Concavity in a coupling for the spin-1 XXZ model on a bow tie

The bonds ⟨ij⟩ are 1–2, 1–3, 2–3, 3–4, 3–5, 4–5. H = Σ J [Δ SᵢᶻSⱼᶻ − SᵢˣSⱼˣ − SᵢʸSⱼʸ], in the sector whose total Sᶻ is N below its maximum. Bound the lowest eigenvalue E(Δ) over the whole range given, and at its midpoint the ground-state mean O of dH/dΔ, which is Σ J SᵢᶻSⱼᶻ.
  (a) N = 5; J = 2; −1 ≤ Δ ≤ 3
  (b) N = 5; J = 2 on 1–2, 4–5 and 4 elsewhere; −3/2 ≤ Δ ≤ 1/2
  (c) N = 5; J = 2; 0 ≤ Δ ≤ 4

Bounds are rounded outwards (lower ones down, upper ones up). Percentages come from the rounded numbers as printed.

(a) Label each site by its number m of steps down from Sᶻ = 1, and write each coefficient as ψ times the root of the product of the binomial coefficients C(2, m). No off-diagonal element is positive, so by Perron–Frobenius some ground state is nonnegative and has every symmetry. Up to the site permutations (1 4 2 5) and (1 2), and flipping all spins, the amplitudes (with their weights) are ψ₁ on 22100 (4), ψ₂ on 22010 (16), ψ₃ on 21110 (64), ψ₄ on 21020 (32), ψ₅ on 21011 (64), ψ₆ on 20120 (8), ψ₇ on 20111 (32), ψ₈ on 11111 (32). The weight w counts the configurations that share an amplitude, times that product. H is symmetric for the squared norm Σ wψ², and ⟨H⟩ = Σ wψ(Hψ)/Σ wψ². On the amplitudes, H acts as
  (Hψ)₁ = 4Δψ₁ − 8ψ₂
  (Hψ)₂ = −2ψ₁ − 2ψ₂ − 8ψ₃
  (Hψ)₃ = −2ψ₂ − 4ψ₃ − 2ψ₄ − 4ψ₅
  (Hψ)₄ = −4ψ₃ + (−2 − 4Δ)ψ₄ − 4ψ₅ − 2ψ₆ − 4ψ₇
  (Hψ)₅ = −4ψ₃ − 2ψ₄ + (−2 − 2Δ)ψ₅ − 2ψ₇ − 4ψ₈
  (Hψ)₆ = −8ψ₄ − 4Δψ₆ − 8ψ₇
  (Hψ)₇ = −4ψ₄ − 4ψ₅ − 2ψ₆ − 2Δψ₇ − 4ψ₈
  (Hψ)₈ = −8ψ₅ − 4ψ₇

For any positive ψ, the lowest level is a weighted average of the entry-by-entry ratios Hψ/ψ, as the overlap of ψ with that nonnegative ground state shows. So the least ratio is a lower bound (Barta). Barta's bound at the two ends:
  at Δ = −1, ψ = (1, 1, 1, 1, 1, 1, 1, 1) gives Hψ = (−12, −12, −12, −12, −12, −12, −12, −12) and E ≥ −12
  at Δ = 3, ψ = (1, 3, 7, 32, 12, 43, 19, 8) gives Hψ = (−12, −64, −146, −686, −258, −924, −408, −172) and E ≥ −43/2 = −21.5
A minimum of linear functions is concave, so in between E lies above the chord through these bounds: E ≥ −14.375 − 2.375Δ.

The trial state (1, 3, 5, 11, 7, 14, 9, 6) gives
  E ≤ [−96 − 2304 − 24320 − 47168 − 43904 − 17920 − 35712 − 17664 + (16 − 15488 − 6272 − 6272 − 5184)Δ]/(4 + 144 + 1600 + 3872 + 3136 + 1568 + 2592 + 1152) = (−189088 − 33200Δ)/14068,
so −16.750 ≤ E(1) ≤ −15.8. The midpoint's ground state is a trial state at both ends, so E(midpoint ± s) ≤ E(midpoint) ± sO. Thus (−21.5 + 15.8)/2 ≤ O ≤ (−15.8 + 12)/2, or −2.850 ≤ O ≤ −1.900. Numerically (uncertified) E(1) ≈ −15.809 and O ≈ −2.409, so the range is 39% of |O|.

(b) Now
  (Hψ)₁ = 4Δψ₁ − 16ψ₂
  (Hψ)₂ = −4ψ₁ + (−2 − 2Δ)ψ₂ − 16ψ₃
  (Hψ)₃ = −4ψ₂ − 4ψ₃ − 4ψ₄ − 8ψ₅
  (Hψ)₄ = −8ψ₃ + (−2 − 6Δ)ψ₄ − 4ψ₅ − 4ψ₆ − 8ψ₇
  (Hψ)₅ = −8ψ₃ − 2ψ₄ + (−2 − 4Δ)ψ₅ − 4ψ₇ − 8ψ₈
  (Hψ)₆ = −16ψ₄ − 4Δψ₆ − 8ψ₇
  (Hψ)₇ = −8ψ₄ − 8ψ₅ − 2ψ₆ − 2Δψ₇ − 4ψ₈
  (Hψ)₈ = −16ψ₅ − 4ψ₇

Barta's bound at the two ends:
  at Δ = −3/2, ψ = (60, 49, 46, 39, 42, 38, 41, 44) gives Hψ = (−1144, −927, −872, −743, −794, −724, −777, −836) and E ≥ −286/15 ≥ −19.07
  at Δ = 1/2, ψ = (8, 13, 15, 24, 19, 25, 20, 16) gives Hψ = (−192, −311, −360, −576, −452, −594, −478, −384) and E ≥ −24
The chord gives E ≥ −22.7675 − 2.465Δ.

The trial state (10, 12, 13, 15, 14, 15, 14, 13) gives
  E ≤ [−7680 − 52224 − 226304 − 173760 − 288512 − 42240 − 140672 − 116480 + (1600 − 4608 − 43200 − 50176 − 7200 − 12544)Δ]/(400 + 2304 + 10816 + 7200 + 12544 + 1800 + 6272 + 5408) = (−1047872 − 116128Δ)/46744,
so −21.535 ≤ E(−1/2) ≤ −21.17. The ends then give (−24 + 21.17) ≤ O ≤ (−21.17 + 19.07), or −2.830 ≤ O ≤ −2.100. Numerically E(−1/2) ≈ −21.178 and O ≈ −2.485, so the range is 29% of |O|.

(c) Now
  (Hψ)₁ = 4Δψ₁ − 8ψ₂
  (Hψ)₂ = −2ψ₁ − 2ψ₂ − 8ψ₃
  (Hψ)₃ = −2ψ₂ − 4ψ₃ − 2ψ₄ − 4ψ₅
  (Hψ)₄ = −4ψ₃ + (−2 − 4Δ)ψ₄ − 4ψ₅ − 2ψ₆ − 4ψ₇
  (Hψ)₅ = −4ψ₃ − 2ψ₄ + (−2 − 2Δ)ψ₅ − 2ψ₇ − 4ψ₈
  (Hψ)₆ = −8ψ₄ − 4Δψ₆ − 8ψ₇
  (Hψ)₇ = −4ψ₄ − 4ψ₅ − 2ψ₆ − 2Δψ₇ − 4ψ₈
  (Hψ)₈ = −8ψ₅ − 4ψ₇

Barta's bound at the two ends:
  at Δ = 0, ψ = (14, 23, 29, 45, 36, 51, 41, 33) gives Hψ = (−184, −306, −396, −616, −492, −688, −558, −452) and E ≥ −452/33 ≥ −13.70
  at Δ = 4, ψ = (1, 3, 6, 36, 11, 50, 19, 7) gives Hψ = (−8, −56, −146, −892, −272, −1240, −468, −164) and E ≥ −124/5 = −24.8
The chord gives E ≥ −13.7 − 2.775Δ.

The trial state (0, 1, 3, 10, 5, 13, 7, 4) gives
  E ≤ [−416 − 10368 − 33920 − 23040 − 14144 − 22848 − 8704 + (−12800 − 3200 − 5408 − 3136)Δ]/(16 + 576 + 3200 + 1600 + 1352 + 1568 + 512) = (−113440 − 24544Δ)/8824,
so −19.250 ≤ E(2) ≤ −18.41. The ends then give (−24.8 + 18.41)/2 ≤ O ≤ (−18.41 + 13.7)/2, or −3.195 ≤ O ≤ −2.355. Numerically E(2) ≈ −18.436 and O ≈ −2.832, so the range is 30% of |O|.